A waveguide of width 4 with three bulges

x | 0 | 3 | 6 | 7 | 10 | 16 | 18 | 22 | 28 | 30
ceiling | 4 | 7 | 7 | 4 | 5 | 5 | 8 | 5 | 6 | 5
floor | 0 | 1 | 0 | −2 | −2 | −1 | 0 | −1 | 0 | 1

Two hard walls run straight between these heights, and level beyond them. Bound the eigenvalues λₙ of −∇² below the continuum.

Bounds are rounded outwards (lower ones down, upper ones up), and all levels with the potential V are rounded down. Gaps and percentages come from the printed numbers, and those over 300% keep two significant digits.

The continuum's edge is π²/16 = 0.6168503. A cross-section of width w costs at least V = π²/w², so the lowest level of −f″ + Vf is a lower bound. Trial states f(x) times the local transverse ground state instead see W = V + (π²(a² + ab + b²)/3 + (a − b)²/4)/w², where a and b are the floor's and ceiling's slopes. So every level of −f″ + Wf is an upper bound (Born–Huang).

x | w | a, b | Ww²
0 to 3 | 4 to 6 | 1/3, 1 | 40π²/27 + 1/9 = 14.73
3 to 6 | 6 to 7 | −1/3, 0 | 28π²/27 + 1/36 = 10.26
6 to 7 | 7 to 6 | −2, −3 | 22π²/3 + 1/4 = 72.63
7 to 10 | 6 to 7 | 0, 1/3 | 28π²/27 + 1/36 = 10.26
10 to 16 | 7 to 6 | 1/6, 0 | 109π²/108 + 1/144 = 9.968
16 to 18 | 6 to 8 | 1/2, 3/2 | 25π²/12 + 1/4 = 20.81
18 to 22 | 8 to 6 | −1/4, −3/4 | 61π²/48 + 1/16 = 12.61
22 to 28 | 6 | 1/6, 1/6 | 37π²/36 = 10.14
28 to 30 | 6 to 4 | 1/2, −1/2 | 13π²/12 + 1/4 = 10.94

At the energy edge − κ², the solution that decays on the left starts with f′/f = κ. By Sturm, a level lies lower exactly if f has a node or ends with f′/f < −κ. In unit steps, integrate with each step's least V at κ = 0.63, and with its largest W at κ = 0.55. The integration carries unrounded values.

to x | w there | least V | f′/f | largest W | f′/f
1 | 14/3 | 0.453 | 0.534 | 0.921 | 0.724
2 | 16/3 | 0.347 | 0.434 | 0.677 | 0.636
3 | 6 | 0.274 | 0.341 | 0.518 | 0.518
4 | 19/3 | 0.246 | 0.274 | 0.285 | 0.321
5 | 20/3 | 0.222 | 0.217 | 0.256 | 0.197
6 | 7 | 0.201 | 0.163 | 0.231 | 0.092
7 | 6 | 0.201 | 0.124 | 2.017 | 1.148
8 | 19/3 | 0.246 | 0.133 | 0.285 | 0.518
9 | 20/3 | 0.222 | 0.120 | 0.256 | 0.300
10 | 7 | 0.201 | 0.090 | 0.231 | 0.164
11 | 41/6 | 0.201 | 0.065 | 0.213 | 0.051
12 | 20/3 | 0.211 | 0.053 | 0.224 | −0.040
13 | 13/2 | 0.222 | 0.053 | 0.236 | −0.126
14 | 19/3 | 0.234 | 0.063 | 0.249 | −0.222
15 | 37/6 | 0.246 | 0.084 | 0.262 | −0.355
16 | 6 | 0.260 | 0.113 | 0.277 | −0.614
17 | 7 | 0.201 | 0.085 | 0.578 | −0.852
18 | 8 | 0.154 | 0.016 | 0.425 | −4.2
19 | 15/2 | 0.154 | −0.050 | 0.224 | node
20 | 7 | 0.175 | −0.100 | 0.257 | –
21 | 13/2 | 0.201 | −0.132 | 0.298 | –
22 | 6 | 0.234 | −0.137 | 0.350 | –
23 | 6 | 0.274 | −0.096 | 0.282 | –
24 | 6 | 0.274 | −0.048 | 0.282 | –
25 | 6 | 0.274 | 0.006 | 0.282 | –
26 | 6 | 0.274 | 0.059 | 0.282 | –
27 | 6 | 0.274 | 0.106 | 0.282 | –
28 | 6 | 0.274 | 0.144 | 0.282 | –
29 | 5 | 0.274 | 0.173 | 0.438 | –
30 | 4 | 0.395 | 0.291 | 0.684 | –

The first ends above −0.63 with no node, so no level is below 0.2199. The second has a node, so λ₁ ≤ 0.3144. These and finer steps give these levels, where with V only the first is a bound:

step | levels with V | with W
1 | 0.2241, 0.2635, 0.3331, 0.3851, 0.4777, 0.5640 | 0.3032, 0.3389, 0.4453, 0.5288, 0.5715
1/4 | 0.2333, 0.2732, 0.3416, 0.3950, 0.4922, 0.5796 | 0.2932, 0.3307, 0.4268, 0.5016, 0.5519
1/32 | 0.2361, 0.2762, 0.3443, 0.3982, 0.4966, 0.5844 | 0.2903, 0.3284, 0.4220, 0.4942, 0.5466

Cutting off a lead 1.5 widths down with a Robin wall of coefficient κ leaves a tail that costs at least its threshold minus κ². So λₙ is at least the smaller of that and the cut region's n-th level, which finite elements bound by Lehmann–Goerisch. The same functions, with tails that decay at the rate κ, give upper bounds. Binding is the edge minus the upper bound.

n | κ | lower | upper | binding/edge | gap/binding
1 | 0.5922 | 0.265961 | 0.265967 | 56.9% | 0.0017%
2 | 0.553 | 0.310887 | 0.310893 | 49.6% | 0.0020%
3 | 0.4785 | 0.387756 | 0.387772 | 37.1% | 0.0070%
4 | 0.4128 | 0.446293 | 0.446327 | 27.6% | 0.020%
5 | 0.3182 | 0.515561 | 0.515565 | 16.4% | 0.0039%
6 | 0.09919 | 0.606991 | 0.607005 | 1.60% | 0.14%

Neumann cuts at x = 0 and 30 leave level 7 at or above 0.7381, so exactly six levels lie below the edge. Of the binding energies of the first six, in steps of 1/32, V gives 109%, 111%, 119%, 128%, 119% and 330%, and W gives 93%, 94%, 85%, 72%, 69% and nothing.